Frustrated array of π junctions at offset charge 1/2 on the trellis lattice: moment bootstrap

On the infinite trellis lattice (the 3.3.3.4.4 tiling, of ladders joined by zigzag bonds), each site has a phase θ and an integer charge n = −i∂/∂θ. A site has 2 leg bonds, 1 rung bond and 2 zigzag bonds. With ν = n − 1/2 and θ_ij = θ_i − θ_j,
H = ½ Σ ν_i² + (1/8) Σ_leg cos θ_ij + (1/8) Σ_rung cos θ_ij + (1/8) Σ_zigzag cos θ_ij.
Bound the ground-state energy per site, e.

Bounds and proved ranges are rounded outwards (lower ends down, upper ends up). Gaps come from the rounded bounds.

A first lower bound is an uncertainty relation. Let C + iS = −(1/8) Σ_leg exp i(θ − θ_j) − (1/8) exp i(θ − θ_rung) − (1/8) Σ_zigzag exp i(θ − θ_j) around a site, so that C² + S² ≤ 25/64. For A = ν − i(2/3)S, A†A ≥ 0 reads ν² ≥ (2/3)C − (4/9)S². A site's energy is at least ½ν² − ½C ≥ (2/9)C² − (1/6)C − 25/288, so e ≥ −17/144. Using instead ν² ≥ 1/4 and C ≤ 5/8 gives −3/16.

Trial states give the upper bounds 0.0688 from a mean-field product with ⟨n⟩ = 0.50 and |⟨exp iθ⟩| = 0.59; 0.0640 from a product of clusters of 4 sites.

The bootstrap works with the moments of a large periodic lattice's ground state, which stays a ground state when averaged over the space group, complex conjugation, the global phase and (θ, ν) → (−θ, −ν). Let 1 be a neighbour of site 0 across a leg bond, 2 be a neighbour across a rung bond and 3 be a neighbour across a zigzag bond, with a prime for another such neighbour, and average over the choices. Products are Weyl-ordered. Then
e = ½⟨ν²⟩ + (1/8)⟨cos(θ₀ − θ₁)⟩ + (1/16)⟨cos(θ₀ − θ₂)⟩ + (1/8)⟨cos(θ₀ − θ₃)⟩.
Minimizing this under constraints that the ground state obeys gives a lower bound. For any operators O, the matrix ⟨O†O′⟩ is positive (positivity), and ⟨[H, O]⟩ = 0 (stationarity). As no O can lower the energy, the matrix G(O, O′) = ½⟨O†[H, O′] + O′†[H, O]⟩ is positive too (stability). For example,
⟨[H, ν₀ exp i(θ₀ − θ₁)]⟩ = 1/16 + (1/16)⟨cos(θ₁ − θ₁′)⟩ + (1/16)⟨cos(θ₁ − θ₂)⟩ + (1/8)⟨cos(θ₁ − θ₃)⟩ − ⟨ν₀ν₁ cos(θ₀ − θ₁)⟩ + ⟨ν₀² cos(θ₀ − θ₁)⟩ − (1/16)⟨cos(2θ₀ − 2θ₁)⟩ − (1/16)⟨cos(2θ₀ − θ₁ − θ₁′)⟩ − (1/16)⟨cos(2θ₀ − θ₁ − θ₂)⟩ − (1/8)⟨cos(2θ₀ − θ₁ − θ₃)⟩ = 0
⟨[H, ν₀ exp i(θ₀ − θ₂)]⟩ = 1/16 + (1/8)⟨cos(θ₁ − θ₂)⟩ + (1/8)⟨cos(θ₂ − θ₃)⟩ − ⟨ν₀ν₂ cos(θ₀ − θ₂)⟩ + ⟨ν₀² cos(θ₀ − θ₂)⟩ − (1/16)⟨cos(2θ₀ − 2θ₂)⟩ − (1/8)⟨cos(2θ₀ − θ₁ − θ₂)⟩ − (1/8)⟨cos(2θ₀ − θ₂ − θ₃)⟩ = 0
G(ν, ν) = −(1/8)⟨cos(θ₀ − θ₁)⟩ − (1/16)⟨cos(θ₀ − θ₂)⟩ − (1/8)⟨cos(θ₀ − θ₃)⟩
G(exp(iθ), exp(iθ)) = 1/2
G(ν exp(iθ), ν exp(iθ)) = 1/8 + (3/2)⟨ν²⟩ − (1/8)⟨cos(θ₀ − θ₁)⟩ − (1/16)⟨cos(θ₀ − θ₂)⟩ − (1/8)⟨cos(θ₀ − θ₃)⟩
G(exp(iθ), ν exp(iθ)) = 1/4 + ⟨ν²⟩

The first rung is positivity for the operators 1, ν₀, and ν_j and exp ±iθ_0j for the 5 neighbours j of site 0. Later rungs add stationarity and stability, which grow with the moments in use, and these groups of operators (not counting any that the first rung has):
phases (16 operators): exp iθ within two steps
far (44 operators): ν and exp iθ_ij on bonds with an end within one step
two-step (40 operators): exp iθ_ik for two-step paths ijk that contain site 0
doubles (70 operators): exp 2iθ_ij on bonds at site 0, and exp ±i(θ_ji + θ_jk) for paths ijk that contain site 0
kicks (32 operators): exp iθ_i times 1, ν_i, ν_j or exp iθ_ij on the same bonds
currents (20 operators): ν_i exp ±iθ_ij there
integers: ⟨O†N(N − 1)O′⟩ is positive for phase factors O, as N = n₀ or n₀ + n_j is a whole number
Each dual certificate is checked in interval arithmetic. Its residual is controlled by a priori bounds from ⟨ν²⟩ ≤ 0.88, which holds because e is at most the energy of n = 0.

Each row keeps the earlier constraints. Where there was a choice, the first column shows the gap that each candidate would leave, and the best was taken. Gaps to 0.0640 are relative to the best trial state's gain over the state n = 0, which is 1/8 − 0.0640 = 0.0610.
gap if added | added | moments | largest matrix | e ≥ | gap | seconds (other candidates excluded)
– | first rung | 24 | 17 | −0.0550 | 195% | 0.02
phases 195%, far 190%, two-step 170%, doubles 166%, kicks 151%, currents 151%, integers 123%, stationarity 195%, stability 195% | integers | 177 | 17 | −0.0111 | 123% | 0.04
phases 123%, far 117%, two-step 104%, doubles 95%, kicks 68%, currents 70%, stationarity 122%, stability 123% | kicks | 212 | 32 | 0.0223 | 68% | 0.09
phases 59%, far 68%, two-step 68%, doubles 67%, currents 62%, stationarity 64%, stability 68% | phases | 257 | 42 | 0.0281 | 59% | 0.09
far 59%, two-step 58%, doubles 59%, currents 51%, stationarity 56%, stability 59% | currents | 263 | 42 | 0.0330 | 51% | 0.08
far 50%, two-step 48%, doubles 50%, stationarity 50%, stability 51% | two-step | 922 | 77 | 0.0348 | 48% | 0.6
far 47%, doubles 45%, stationarity 48%, stability 47% | doubles | 1606 | 147 | 0.0366 | 45% | 2
far 44%, stationarity 44%, stability 44% | far | 2011 | 185 | 0.0374 | 44% | 5
stationarity 42%, stability 42% | stability | 2973 | 185 | 0.0382 | 42% | 20
– | stationarity | 2973 | 185 | 0.0387 | 41% | 27
The last rung has 183 stationarity equations. Its gap is 138% without integers, 49% without currents, 44% without doubles, 44% without two-step, 43% without far, 42% without stability, 42% without stationarity and still 41% without kicks or without phases.

Some optimal moments of the first and last rungs follow. They are uncertified, and quantities at an optimum use their unrounded values. Extremizing a moment on the last rung, with the energy held below the best trial state's, proves a range for it. A dash marks a first-rung moment that isn't in e, or a range that wasn't calculated.
moment | first rung | last rung | proved range
⟨ν²⟩ | 0.068 | 0.266 | 0.253 to 0.338
⟨cos(θ₀ − θ₁)⟩ | −0.31 | −0.37 | −0.50 to 0.04
⟨cos(θ₀ − θ₂)⟩ | −0.38 | −0.46 | −0.55 to 0.02
⟨cos(θ₀ − θ₃)⟩ | −0.214 | −0.153 | –
⟨ν₀ν₁⟩ | – | −0.051 | –
⟨cos(2θ₀ − 2θ₁)⟩ | – | −0.004 | –
At the last optimum, G(exp(iθ), ν exp(iθ))² ≤ G(exp(iθ), exp(iθ)) G(ν exp(iθ), ν exp(iθ)) reads 0.516² ≤ 0.500 × 0.619. In all, 0.0387 ≤ e ≤ 0.0640.

With integers, kicks, phases, currents and two-step added, at other Josephson couplings:
factor | e ≥ | trial state's e | ⟨ν²⟩
1/4 | 0.1044 | 0.1117 | 0.249 to 0.275
1/2 | 0.082 | 0.098 | 0.249 to 0.308
2 | −0.074 | −0.015 | 0.24 to 0.55
4 | −0.320 | −0.221 | 0.25 to 0.85